Ten impenetrable particles of unequal masses

Point particles of masses 2, 3, 1, 1, 3, 3, 3, 4, 3 and 4 keep that order in a hard box of length 1. H = −Σ(1/mᵢ)∂ᵢ², and ψ vanishes at every contact, so this is a billiard in a 10-simplex. Bound its ground energy E, in units of π².

Bounds are rounded outwards (lower ones down, upper ones up). Percentages come from the printed bounds.

Equal masses m are free fermions with E = 385/m, and adding mass lowers E, so 385/4 ≤ E ≤ 385.

Let s₀, …, s₁₀ be the gaps. Their product φ is positive, and its local energy Hφ/φ, whose minimum is a lower bound (Barta), is 1/(s₀s₁) + 2/(3s₁s₂) + 2/(s₂s₃) + 2/(s₃s₄) + 2/(3s₄s₅) + 2/(3s₅s₆) + 2/(3s₆s₇) + 1/(2s₇s₈) + 2/(3s₈s₉) + 1/(2s₉s₁₀). Apply AM–GM with the weights (8, 4, 8, 8, 4, 5, 5, 4, 5, 6)/57. The resulting monomial is least at s = (8, 12, 12, 16, 12, 9, 10, 9, 9, 11, 6)/114, so π²E ≥ 8×57³/(6⁶·8²⁴·9²⁷·10¹⁰·11¹¹·12⁴⁴·15¹⁵·16²⁸·24⁶)^(1/57), or E ≥ 101.5.

Dropping the kinetic energy of every (k + 1)-th particle turns it into a wall that may stand anywhere. A block between walls costs e/length², and by Hölder the blocks together cost at least (Σ∛e)³. Unequal blocks are triangles and tetrahedra, certified by finite elements. Their e and all cube roots are rounded down.

k | frozen particles | blocks' masses and e | cost
1 | 1, 3, 5, 7, 9 | (3) 1/3; (1) 1; (3) 1/3; (4) 1/4; (4) 1/4 | (0.693 + 1 + 0.693 + 0.629 + 0.629)³ ≥ 48.38
1 | 2, 4, 6, 8, 10 | (2) 1/2; (1) 1; (3) 1/3; (3) 1/3; (3) 1/3 | (0.793 + 1 + 0.693 + 0.693 + 0.693)³ ≥ 58.05
2 | 1, 4, 7, 10 | (3, 1) 3.111; (3, 3) 5/3; (4, 3) 1.450 | (1.459 + 1.185 + 1.131)³ ≥ 53.79
2 | 2, 5, 8 | (2) 1/2; (1, 1) 5; (3, 3) 5/3; (3, 4) 1.450 | (0.793 + 1.709 + 1.185 + 1.131)³ ≥ 111.8
2 | 3, 6, 9 | (2, 3) 2.062; (1, 3) 3.111; (3, 4) 1.450; (4) 1/4 | (1.272 + 1.459 + 1.131 + 0.629)³ ≥ 90.57
3 | 1, 5, 9 | (3, 1, 1) 10.12; (3, 3, 4) 4.237; (4) 1/4 | (2.163 + 1.618 + 0.629)³ ≥ 85.76
3 | 2, 6, 10 | (2) 1/2; (1, 1, 3) 10.12; (3, 4, 3) 4.304 | (0.793 + 2.163 + 1.626)³ ≥ 96.19
3 | 3, 7 | (2, 3) 2.062; (1, 3, 3) 7.330; (4, 3, 4) 3.835 | (1.272 + 1.942 + 1.565)³ ≥ 109.1
3 | 4, 8 | (2, 3, 1) 8.346; (3, 3, 3) 14/3; (3, 4) 1.450 | (2.028 + 1.671 + 1.131)³ ≥ 112.6

Each particle moves in k of its k + 1 rows, so E ≥ 48.38 + 58.05 ≥ 106.4, E ≥ (53.79 + 111.8 + 90.57)/2 ≥ 128.0 and E ≥ (85.76 + 96.19 + 109.1 + 112.6)/3 ≥ 134.5. From above, try Πsᵃ, with a power a for each gap.

gap | adjacent Σ1/m | a | Σ(1/m)/(2a − 1) | mean s
s₀ | 1/2 | 5/4 | 1/3 | 3.5/42 = 0.083
s₁ | 1/2 + 1/3 = 5/6 | 3/2 | 5/12 | 4/42 = 0.095
s₂ | 1/3 + 1 = 4/3 | 7/4 | 8/15 | 4.5/42 = 0.107
s₃ | 1 + 1 = 2 | 2 | 2/3 | 5/42 = 0.119
s₄ | 1 + 1/3 = 4/3 | 7/4 | 8/15 | 4.5/42 = 0.107
s₅ | 1/3 + 1/3 = 2/3 | 5/4 | 4/9 | 3.5/42 = 0.083
s₆ | 1/3 + 1/3 = 2/3 | 5/4 | 4/9 | 3.5/42 = 0.083
s₇ | 1/3 + 1/4 = 7/12 | 5/4 | 7/18 | 3.5/42 = 0.083
s₈ | 1/4 + 1/3 = 7/12 | 5/4 | 7/18 | 3.5/42 = 0.083
s₉ | 1/3 + 1/4 = 7/12 | 5/4 | 7/18 | 3.5/42 = 0.083
s₁₀ | 1/4 | 1 | 1/4 | 3/42 = 0.071

With Σ(2a + 1) = 42 and the fourth column's sum, Dirichlet's integral gives π²E ≤ 41×40×(431/90)/4. A polynomial factor improves on it:

degree | terms | E ≤ | excess over 134.5 | time
0 | 1 | 199.0 | 48% | 7 ms
1 | 11 | 197.4 | 47% | 7 ms
2 | 66 | 182.0 | 35% | 20 ms
3 | 286 | 177.7 | 32% | 0.2 s

So 134.5 ≤ E ≤ 177.7, where the lower bound is that of k = 3. The last trial state has the mean gaps (0.078, 0.093, 0.110, 0.126, 0.110, 0.087, 0.086, 0.082, 0.082, 0.082, 0.064).